Bazley's bounds for Hooke's atom

Two electrons in ℝ³ have H = ½(p₁² + p₂² + r₁² + r₂²) + V in oscillator units, with V = 5/r at distance r. In atomic units that is ω = 1/25. E is the lowest level with relative angular momentum 2 (a singlet) and an unexcited centre of mass.

Bounds are rounded outwards (lower ones down, upper ones up). Gaps come from the printed numbers.

Write the state as f(r) times the free r² exp(−r²/4). On f, H = 5 + K + V, and means ⟨…⟩ have the weight r⁶ exp(−r²/2). Here Krᵏ = k rᵏ − k(k + 5) rᵏ⁻², so Kr² = −14 + 2r² and Kr⁴ = −36r² + 4r⁴. ⟨Krᵏ⟩ = 0 and ⟨r⟩ = μ = (16/5)√(2/π) ≈ 2.553231 give ⟨r⁻¹⟩ = (1/6)μ, ⟨r²⟩ = 7, ⟨r³⟩ = 8μ, ⟨r⁴⟩ = 63, ⟨r⁵⟩ = 80μ, ⟨r⁶⟩ = 693, ⟨r⁷⟩ = 960μ, ⟨r⁸⟩ = 9009 and ⟨r⁹⟩ = 13440μ.

K has eigenfunctions f₀ = 1, f₁ = 1 − (1/7)r² and f₂ = 1 − (2/7)r² + (1/63)r⁴, at 0, 2 and 4, and ⟨f₁²⟩ = ⟨1 − (2/7)r² + (1/49)r⁴⟩ = 1 − 2 + 9/7 = 2/7 and ⟨f₂²⟩ = ⟨1 − (4/7)r² + (50/441)r⁴ − (4/441)r⁶ + (1/3969)r⁸⟩ = 1 − 4 + 50/7 − 44/7 + 143/63 = 8/63. If P projects on the first n, Schwarz's inequality gives Bazley's V ≥ P(PV⁻¹P)⁻¹P. K plus this smaller operator is an n × n matrix with all other levels untouched, so its levels are lower bounds. V⁻¹ = r/5 needs
⟨f₀|r|f₀⟩ = ⟨r⟩ = μ
⟨f₀|r|f₁⟩ = ⟨r − (1/7)r³⟩ = μ − (8/7)μ = −(1/7)μ
⟨f₁|r|f₁⟩ = ⟨r − (2/7)r³ + (1/49)r⁵⟩ = μ − (16/7)μ + (80/49)μ = (17/49)μ
⟨f₀|r|f₂⟩ = ⟨r − (2/7)r³ + (1/63)r⁵⟩ = μ − (16/7)μ + (80/63)μ = −(1/63)μ
⟨f₁|r|f₂⟩ = ⟨r − (3/7)r³ + (25/441)r⁵ − (1/441)r⁷⟩ = μ − (24/7)μ + (2000/441)μ − (320/147)μ = −(31/441)μ
⟨f₂|r|f₂⟩ = ⟨r − (4/7)r³ + (50/441)r⁵ − (4/441)r⁷ + (1/3969)r⁹⟩ = μ − (32/7)μ + (4000/441)μ − (1280/147)μ + (640/189)μ = (235/1323)μ.
Normalized, V⁻¹ ≈ [[0.5106, −0.1365, −0.02275], [−0.1365, 0.6201, −0.1885], [−0.02275, −0.1885, 0.7143]], which is inverted before rounding.
n = 1 gives the level 5/(μ) ≈ 1.958 < 2, so E − 5 ≥ 1.958.
For n = 2, inverting and adding K gives [[2.081, 0.458], [0.458, 3.714]], with lowest eigenvalue 2.8975 − √(0.8165² + 0.458²) ≈ 1.961 < 4, so E − 5 ≥ 1.961.
For n = 3, inverting and adding K gives [[2.1082, 0.5266, 0.2061], [0.5266, 3.8849, 0.5141], [0.2061, 0.5141, 5.5422]], with lowest eigenvalue 1.963 < 6, so E − 5 ≥ 1.962.

From above, ⟨1/r − (1/7)r⟩ = (1/6)μ − (1/7)μ = (1/42)μ and ⟨1/r − (2/7)r + (1/49)r³⟩ = (1/6)μ − (2/7)μ + (8/49)μ = (13/294)μ give the Ritz matrix [[2.128, 0.569], [0.569, 3.976]], with lowest eigenvalue 3.052 − √(0.924² + 0.569²) ≈ 1.967. Here are the bounds on E − 5, with gaps relative to V's shift of this level, about 1.96.
n | lower | upper | gap
1 | 1.958 | 2.128 | 8.7%
2 | 1.9610 | 1.9668 | 0.30%
4 | 1.96331 | 1.96421 | 0.046%
8 | 1.96383 | 1.96397 | 0.0071%
16 | 1.963922 | 1.963941 | 0.00097%
32 | 1.9639358 | 1.9639382 | 0.00012%
Even functions miss the cusp f′(0)/f(0) = 5/6. Inner projections and Rayleigh–Ritz on 3 powers of r, odd ones included (9 ms), give 1.963937846 ≤ E − 5 ≤ 1.963937927. Altogether 6.963937846 ≤ E ≤ 6.963937927.